O(3) quantum rotors on the triangular lattice

Each site of the infinite triangular lattice has a unit vector n with 3 components, whose squared angular momentum L² has levels l(l + 1). A site has 6 neighbours.
H = ½ Σ L_i² − (3/2) Σ_⟨ij⟩ n_i·n_j.
Bound the ground-state energy per site, e.

Bounds are rounded outwards (lower ones down, upper ones up). Gaps come from the printed bounds.

Write the coupling as −(9/2)n·γn, where the matrix γ has 1/6 on bonds. Then −1 ≤ γ ≤ 1, and dropping L² gives e ≥ −9/2. Next give each bond the share |γ_ij| of its ends' kinetic energy. Its ground state is rotation invariant, and there it is |γ_ij| times the pendulum L² − 9 cos θ, with cos θ = n_i·n_j, which is tridiagonal on the zonal harmonics C_l, since cos θ C_l = ((l + 1)C_(l+1) + l C_(l−1))/(2l + 1). Its off-diagonal entries are negative, so putting any positive numbers in place of the C_l bounds it by the least ratio of a row's value to its C_l. Successive ratios C_l/C_(l−1) = 0.586, 0.36, 0.235, 0.163, 0.135, 1, 1, … give at least −5.281. The shares add up to ½ per site, so e ≥ −2.641.

Completing a square gives L_i² ≥ div F_i − F_i² for any tangent field F_i. For a matrix B = b(γ), let F_i be the part of (Bn)_i tangent to the sphere, and s = n_i·(Bn)_i. Then L_i² ≥ 2(B_ii − s) + s² − (Bn)_i², and s² − 2s ≥ −1. What is left of H is a quadratic form in unit vectors, which its extreme eigenvalue bounds, so
e ≥ tr b − 1/2 − ½ max(b² + 9γ),
with the trace taken per site and the maximum over −1 ≤ γ ≤ 1. Closed walks give tr γ² = 6/6² = 1/6, tr γ³ = 12/6³ = 1/18, tr γ⁴ = 90/6⁴, tr γ⁵ = 360/6⁵ and tr γ⁶ = 2040/6⁶, while tr γ = 0.
b = 2.43 − 1.85γ has tr b = 2.43 and b² + 9γ = 5.9049 + 0.009γ + 3.4225γ² ≤ 9.337, so e ≥ −2.739.
b = 2.98 − 1.75γ − 1.06γ² has tr b ≈ 2.80333 and b² + 9γ = 8.8804 − 1.43γ − 3.2551γ² + 3.71γ³ + 1.1236γ⁴ ≤ 9.029, so e ≥ −2.212.
b = 3 − 1.56γ − 0.81γ² − 0.49γ³ has tr b ≈ 2.83778 and b² + 9γ = 9 − 0.36γ − 2.4264γ² − 0.4128γ³ + 2.1849γ⁴ + 0.7938γ⁵ + 0.2401γ⁶ ≤ 9.02, so e ≥ −2.173.
The spherical model's b = √(9 − 9γ) has tr b ≥ 2.9031 by Gauss quadrature, so e ≥ −2.097, which is the spin-wave energy less 1/2.

From above, independent rotors with |ψ|² = exp(κ cos θ) have ⟨cos θ⟩ = m(κ) = coth κ − 1/κ and energy ¼κm − (9/2)m². At κ = 5.4, m = 0.81486 and e ≤ −1.887. The bound from a Jastrow state, |ψ|² = exp(−0.46 × potential energy), is only −0.438. If |ψ|² is the distribution of the directions of correlated Gaussian vectors, the bound is only −1.379.

The table collects the lower bounds, by the degree of b. Gaps to −1.887 are relative to the best trial state's |e|, 1.887.
method | e ≥ | gap | seconds
single bonds | −2.641 | 40% | –
degree 1 | −2.739 | 45% | 0.004
degree 2 | −2.212 | 17% | 0.009
degree 3 | −2.173 | 15% | 0.009
degree 5 | −2.119 | 12% | 0.02
degree 8 | −2.103 | 11% | 0.07
square root | −2.097 | 11% | 0.07
So −2.097 ≤ e ≤ −1.887. Second-order perturbation theory gives −(3 × 9/4)/6 ≈ −1.125, above a trial state. Spin waves give −9/2 + 2.903 ≈ −1.60, above a trial state.

With the coupling scaled, and the better lower bound's gap relative to the size of the upper bound:
factor | e ≥ (bonds) | e ≥ (square root) | e ≤ | state | gap
1/8 | −0.0989 | −0.0330 | −0.0163 | Jastrow | 102%
1/4 | −0.342 | −0.174 | −0.066 | Gaussian | 164%
1/2 | −1.018 | −0.698 | −0.527 | product | 32%
2 | −6.261 | −5.395 | −5.140 | product | 5.0%
4 | −14.03 | −12.70 | −12.37 | product | 2.7%
16 | −63.81 | −60.89 | −60.37 | product | 0.86%